Barta bounds for the 4fφ level of NaH¹¹⁺ at R = 2

An electron in ℝ³ has H = −½Δ − 11/r_A − 1/r_B in atomic units, with A and B fixed 2 apart. With ξ = (r_A+r_B)/2 and η = (r_B−r_A)/2, 4fφ is ρ³e^(3iφ)f(ξ)g(η), in cylindrical ρ and φ, where f has no node and g has no node. We enclose its energy E without any integral.

Bounds are rounded outwards (lower ones down, upper ones up). Gaps come from the printed bounds.

The atomic ψ = ρ³e^(3iφ)exp(−(11/4)r_A) has Hψ/ψ = −121/32 − 1/r_B, which has no floor. With both cusps, ρ³e^(3iφ)exp(−(11/4)r_A − (1/4)r_B) has Hψ/ψ = −61/16 − (11/16)cos θ, where AB subtends θ at the electron, so −9/2 ≤ E ≤ −25/8.

For E = −(1/2)p², 2r_Ar_B(H−E) acts on fg as the sum of
X = −(ξ²−1)∂² − 8ξ∂ + p²(ξ²−1) − 24ξ and Y = −(1−η²)∂² + 8η∂ + p²(1−η²) − 20η.
X's lowest eigenvalue α and Y's lowest β grow with p and cancel at 4fφ, so α + β ≥ 0 at some p proves E ≥ −(1/2)p². By Barta's inequality they lie within the ranges of Xf/f and Yg/g for positive trial functions.

From below, take p = 2.905, t = (ξ−1)/(ξ+1) in [0,1), and f = (ξ+1)^(0.14) e^(−2.905ξ)h(t). Then Xf/f has the term (5.81×4.14 − 24)ξ ≥ 0.0534, and the rest is −1.3734 − 0.4396t − [t(1−t)²h″ + (4 − 13.34t − 2.28t²)h′]/h. Put h = exp(∫v dt) with v = 0.03. That makes the rest
−1.4934 − 0.0403t + 0.0702t² − 0.0009t³,
whose turning and end values are −1.4934 at t = 0, −1.4992 at 0.29 and −1.4644 at 1. Adding the ξ term's 0.0534, α ≥ −1.446.
Put g = exp(∫v dη) with v = 2.53 + 0.22η. Then Yg/g = 8.4390 − 20η − 8.4390η² − (1−η²)(6.6209 + 1.1132η + 0.0484η²) + 8η(2.53 + 0.22η)
= 1.8181 − 0.8732η − 0.1065η² + 1.1132η³ + 0.0484η⁴,
whose turning and end values are 1.5200 at η = −1, 2.0923 at −0.49, 1.4949 at 0.54 and 2.0000 at 1. So β ≥ 1.494, α + β ≥ 0.048, and E ≥ −(1/2)(2.905)² ≥ −4.220. Here and below, coefficients are shown rounded, but each step and value uses the exact ones.

From above, take p = 2.89, and f = (ξ+1)^(0.15) e^(−2.89ξ)h(t). Then Xf/f has the term (5.78×4.15 − 24)ξ ≤ −0.013, and the rest is −1.467 − 0.4725t − [t(1−t)²h″ + (4 − 13.26t − 2.3t²)h′]/h. Put h = exp(∫v dt) with v = 0.03. That makes the rest
−1.587 − 0.0756t + 0.0708t² − 0.0009t³,
whose turning and end values are −1.5870 at t = 0, −1.6073 at 0.54 and −1.5927 at 1. Adding the ξ term's −0.013, α ≤ −1.600.
Put g = exp(∫v dη) with v = 2.61 + 0.08η. Then Yg/g = 8.3521 − 20η − 8.3521η² − (1−η²)(6.8921 + 0.4176η + 0.0064η²) + 8η(2.61 + 0.08η)
= 1.46 + 0.4624η − 0.8264η² + 0.4176η³ + 0.0064η⁴,
whose turning and end values are −0.2400 at η = −1, 1.5396 at 0.41, 1.5154 at 0.89 and 1.5200 at 1. So β ≤ 1.540, α + β ≤ −0.06, and E ≤ −(1/2)(2.89)² ≤ −4.176.

At p = 2.905, α's floor −1.446 becomes −1.76 without the coefficient 0.03. At p = 2.905, β's floor 1.494 becomes −18.24 without the coefficient 2.53 and −0.24 without the coefficient 0.22. Without (ξ+1)^(0.14), Xf/f would fall like −0.76ξ and give no bound.

Tuning p and the polynomials in the two exponents, of the listed degrees in t and η, gives these bounds on E. It starts from a fit to the finite-difference results below. The slack is how far the floors lie under α and β at the true p.
degrees | lower | upper | gap/(−E) | slack under α, β | time
0, 0 | −11.4 | −1.6 | 234% | 0.3, 22 | 4 ms
0, 1 | −4.51 | −4.15 | 8.6% | 0.3, 2 | 20 ms
1, 2 | −4.205 | −4.187 | 0.43% | 0.0007, 0.08 | 50 ms
1, 3 | −4.1943 | −4.1897 | 0.11% | 0.0007, 0.01 | 60 ms
2, 4 | −4.19215 | −4.19193 | 0.0052% | 4×10⁻⁵, 0.001 | 50 ms
3, 6 | −4.1919873 | −4.1919847 | 6.2×10⁻⁵% | <10⁻⁶, 9×10⁻⁶ | 90 ms

Finite differences, uncertified, give E ≈ −4.19199 and α = −β ≈ −1.543. At degree 2, the best Yg/g touches its floor at −1.00 (weight 0.06) and 0.53 (weight 0.94), the weights being the Lagrange multipliers of the search for the highest floor. As a distribution these have ⟨η⟩ = 0.44 and ⟨η²⟩ = 0.32, against the true 0.47 and 0.28.